Order of two Bloch levels at Γ in a body-centred tetragonal lattice with space group I4̄2d

A particle in the infinite continuum has H = −∇² + V, with

V = 0.3 C₁ + 0.8 C₂
C₁ = cos x cos z + cos x sin z + cos y cos z − cos y sin z
C₂ = sin x sin y sin 2z

The coordinates are the phases bᵢ·r of the conventional cell's reciprocal basis, so ∇² = ∂x² + ∂y² + 0.25∂z², with energies in units of ħ²b₁²/2m. Reciprocal vectors G = (h, j, l) have integer entries with h + j + l even, and |G|² = h² + j² + 0.25l².

At Bloch vector k = (0, 0, 0), sector A is even under (x, y, z) → (−x, y + π, −z + π/2), and odd under (−y, −x + π, z + π/2). Sector B is even under (y, −x, −z), and odd under (−y, −x + π, z + π/2). Bound their lowest levels, E_A and E_B, and Δ = E_B − E_A.

Bounds are rounded outwards (lower ones down, upper ones up), and each term in a sum's upper bound is rounded up. Percentages and bounds on Δ come from the printed numbers.

Term by term V ≥ −(0.3×4 + 0.8×1) = −2, and subdividing the cell proves V ≥ v = −0.906.

Sector A has symmetrized waves of kinetic energy 1, 1.25, 2, …, of which five are needed.

function | kinetic energy t | mean square
f₁ = sin 2z | 1 | 1/2
f₂ = cos x cos z + cos x sin z − cos y cos z + cos y sin z | 1.25 | 1
f₃ = sin x sin y | 2 | 1/4
f₄ = cos x cos 3z − cos x sin 3z − cos y cos 3z − cos y sin 3z | 3.25 | 1
f₅ = sin x sin y cos 4z | 6 | 1/8

C₁f₁ = (1/2) f₂ − (1/2) f₄
C₂f₁ = (1/2) f₃ − (1/2) f₅
Vf₁ = 0.15 f₂ + 0.4 f₃ − 0.15 f₄ − 0.4 f₅

So f₁ has energy θ = 1, and squared couplings (after normalization) w₂ = 0.15²×2 = 0.045, w₃ = 0.4²/2 = 0.08, w₄ = 0.15²×2 = 0.045 and w₅ = 0.4²/4 = 0.04. W = V − v is nonnegative with mean 0.906 in f₁, so Cauchy–Schwarz gives W ≥ |Wf₁⟩⟨Wf₁|/⟨f₁, Wf₁⟩ (Aronszajn). This rank-one term lifts the lowest level of −∇² + v from 0.094 to at least E, for any E between that and the next level, 0.344, at which Σ w/(t + v − E) ≤ 0.906²/(E − 0.094) − 0.906. At E = 0.32 the left side is 0.045/0.024 + 0.08/0.774 + 0.045/2.024 + 0.04/4.774 ≤ 1.875 + 0.104 + 0.023 + 0.009 = 2.011 and the right is at least 2.726, so E_A ≥ 0.32. V averages 0 in f₂, so f₁ + u f₂ has energy (1 + 0.6 u + 2.5 u²)/(1 + 2 u²), and u = −0.4 gives E_A ≤ 0.88.

Sector B starts at t = 1, 1.25, 2, …, of which four are needed.

function | t | mean square
g₁ = cos 2z | 1 | 1/2
g₂ = cos x cos z − cos x sin z + cos y cos z + cos y sin z | 1.25 | 1
g₃ = cos x cos 3z + cos x sin 3z + cos y cos 3z − cos y sin 3z | 3.25 | 1
g₄ = sin x sin y sin 4z | 6 | 1/8

C₁g₁ = (1/2) g₂ + (1/2) g₃
C₂g₁ = (1/2) g₄
Vg₁ = 0.15 g₂ + 0.15 g₃ + 0.4 g₄

Here θ = 1, and w₂ = 0.15²×2 = 0.045, w₃ = 0.15²×2 = 0.045 and w₄ = 0.4²/4 = 0.04. Now W has mean 0.906, and E = 0.32 lies between 0.094 and 0.344. The sum is 0.045/0.024 + 0.045/2.024 + 0.04/4.774 ≤ 1.875 + 0.023 + 0.009 = 1.907, against 0.906²/0.226 − 0.906 ≥ 2.726, so E_B ≥ 0.32. V averages 0 in g₂, so g₁ + u g₂ has energy (1 + 0.6 u + 2.5 u²)/(1 + 2 u²), and u = −0.4 gives E_B ≤ 0.88.

So far −0.56 ≤ Δ ≤ 0.56, which leaves the order open. Now let P project on a sector's n functions of least kinetic energy, listed above or not. Ritz's upper bound ignores the rest. Schur's lower bound keeps the couplings to them, but lowers V to −0.906 among them. Aronszajn's lowers W = V + 0.906 ≥ 0 to WP(PWP)⁻¹PW, and also bounds the second level, which Temple's inequality needs.

sector | n | Ritz (upper) | Schur | Aronszajn | Temple | (upper − best lower)/splitting | time
A | 1 | 1.00 | 0.26 | 0.32 | no bound | 1931% | 4 ms
A | 3 | 0.826 | 0.790 | 0.792 | 0.650 | 97% | 3 ms
A | 8 | 0.8073 | 0.7991 | 0.7994 | 0.7379 | 22% | 4 ms
A | 18 | 0.800458 | 0.800413 | 0.800413 | 0.799619 | 0.13% | 5 ms
A | 41 | 0.80041680 | 0.80041667 | 0.80041667 | 0.80041288 | 0.00037% | 8 ms
B | 1 | 1.00 | 0.27 | 0.32 | −4.67 | 1931% | 5 ms
B | 3 | 0.857 | 0.826 | 0.827 | 0.671 | 85% | 5 ms
B | 7 | 0.8419 | 0.8345 | 0.8346 | 0.7640 | 21% | 5 ms
B | 16 | 0.835660 | 0.835626 | 0.835627 | 0.834897 | 0.094% | 6 ms
B | 39 | 0.83562996 | 0.83562982 | 0.83562982 | 0.83562472 | 0.00040% | 9 ms

Hence 0.03521302 ≤ Δ ≤ 0.03521329, and A is lower. Among all the levels at this k (uncertified), E_A is band 2 and E_B is band 3.

First-order perturbation theory gives Δ = 0, missing the splitting. Second order gives 1 − 0.045/0.25 − 0.08/1 − 0.045/2.25 − 0.04/5 ≈ 0.712 for A, which is provably too low, by about 251% of |Δ|. For B it gives 1 − 0.045/0.25 − 0.045/2.25 − 0.04/5 ≈ 0.792, which is provably too low, by about 124% of |Δ|.

Against E_B ≈ 0.83563, at n = 7 the Ritz value, 0.84190, is 0.00627 too high and the Schur bound, 0.83452, is 0.00111 too low. The omitted part of the state has mean kinetic energy 6.2 and mean potential −0.14 (uncertified), where the bound assumes −0.906. Giving every omitted function the least of their kinetic energies, 6, makes the Schur bound 0.83415, which multiplies its error by 1.3. Using the floor −2 instead makes the Schur bound 0.83208, which multiplies its error by 3.2.